An electron and a repulsive charge in a slit ball with a harmonic potential and a Robin wall: Temple and Lehmann bounds

In effective atomic units, H = −½∇² + 1/r + 0.005r² acts in the 3D continuum region r < 5, 0 < φ < 2π, with ∂ψ/∂r = −½ψ at r = 5 and ψ = 0 on the flat part of the boundary. The wave function is regular at r = 0. Enclose E, the lowest level with the angular factor (sin θ)^(1/2) sin(φ/2). Levels are counted within that sector.

Bounds, including intermediate ones, are rounded outwards (lower ones down, upper ones up). Gaps and percentages come from the printed numbers.

If E < ρ ≤ E₂, the second level, then (H − E)(H − ρ) ≥ 0. That gives Temple's E ≥ ⟨H⟩ − variance/(ρ − ⟨H⟩) whenever ⟨H⟩ < ρ. Since 1/r + 0.005r² ≥ 0.322, and the second level without it is at least 0.6478, E₂ ≥ 0.9698. Rounding down, take ρ = 0.96.

The angular factor is an eigenfunction of the angular Laplacian with eigenvalue −3/4. Put r = 5x and write the radial function as r^(1/2) f(x). On 0 < x < 1,
  Hf = [−4x f″ − 12f′ + (40 + 25x³)f]/(200x).
The measure is x³ dx, and f needs f′(1) = −3f(1). The first three basis functions are
  f₁ = 4 − 3x,  Hf₁ = (49/50)/x − 3/5 + ½x² − (3/8)x³
  f₂ = 5x − 4x²,  Hf₂ = −(3/10)/x + 41/25 − (4/5)x + (5/8)x³ − ½x⁴
  f₃ = 6x² − 5x³,  Hf₃ = −24/25 + (27/10)x − x² + (3/4)x⁴ − (5/8)x⁵
i, j | ⟨fᵢ, fⱼ⟩ | ⟨fᵢ, Hfⱼ⟩ | ⟨Hfᵢ, Hfⱼ⟩
1, 1 | 7/10 | 4223/11200 | 368981/1680000
1, 2 | 23/42 | 47113/168000 | 7761161/55440000
2, 2 | 19/42 | 23911/100800 | 7010249/55440000
1, 3 | 25/56 | 28051/126000 | 3906599/36960000
2, 3 | 193/504 | 18877/92400 | 54376043/480480000
3, 3 | 1/3 | 14783/79200 | 27460039/240240000

Alone, f₁ has ⟨H⟩ = 4223/7840 ≈ 0.5386 and variance 0.02362. Subtracting 0.02362/0.4214 ≈ 0.0561 gives E ≥ 0.4825.
The 2×2 secular equation ε² − 1.75672ε + 0.643516 ≈ 0 has roots 0.52059 and 1.2362 (rounded up), so E ≤ 0.52059. Lehmann's vector, which maximizes the Temple bound, is near
  f = f₁ + 3f₂ = 4 + 12x − 12x²,
  Hf = (2/25)/x + 108/25 − (12/5)x + ½x² + (3/2)x³ − (3/2)x⁴,
with ⟨H⟩ = 14681/28200 ≈ 0.52060 and variance 0.001726. Subtracting 0.001726/0.4394 ≈ 0.00393 gives E ≥ 0.51667.
The 3×3 secular equation ε³ − 4.08343ε² + 4.63618ε − 1.44688 ≈ 0 has roots 0.51969, 1.1567 and 2.4072 (rounded up), so E ≤ 0.51969. Lehmann's vector is near
  f = f₁ + 6f₂ − 2f₃ = 4 + 27x − 36x² + 10x³,
  Hf = −(41/50)/x + 279/25 − (51/5)x + (5/2)x² + (27/8)x³ − (9/2)x⁴ + (5/4)x⁵,
with ⟨H⟩ ≈ 0.519962 and variance 5.823e-4. Subtracting 5.823e-4/0.4400 ≈ 0.001323 gives E ≥ 0.51863.

More polynomials close the gap, which is given relative to Δ = E₂ − E ≈ 0.622:
functions | Ritz upper | Temple with Ritz's vector | Lehmann lower | gap/Δ | seconds
1 | 0.539 | 0.482 | 0.482 | 0.092 | 0.002
2 | 0.5206 | 0.5165 | 0.5168 | 0.0061 | 0.002
3 | 0.51969 | 0.51812 | 0.51868 | 0.0016 | 0.003
4 | 0.519542 | 0.519496 | 0.519507 | 5.6e-5 | 0.004
6 | 0.51953870 | 0.51953852 | 0.51953857 | 2.1e-7 | 0.007
8 | 0.51953869060 | 0.51953869028 | 0.51953869039 | 3.4e-10 | 0.01

The lower bound that each floor gives, with three functions (the last is min Hψ/ψ for a polynomial with one node):
floor | ρ | Lehmann
potential's minimum | 0.9698 | 0.518717
local energy | 1.141 | 0.519262
At ρ = 0.96, raising the lower bound from 0.51868 to 0.51953869039 closes 85% of the 3-function gap.

The sector's lowest level of H + gr² is concave in g, with slope ⟨r²⟩. Local-energy bounds put it above 0.53405 at g = 0.001, above 0.50492 at g = −0.001 and below 0.51954 at g = 0. The two chords give 14.51 ≤ ⟨r²⟩ ≤ 14.62.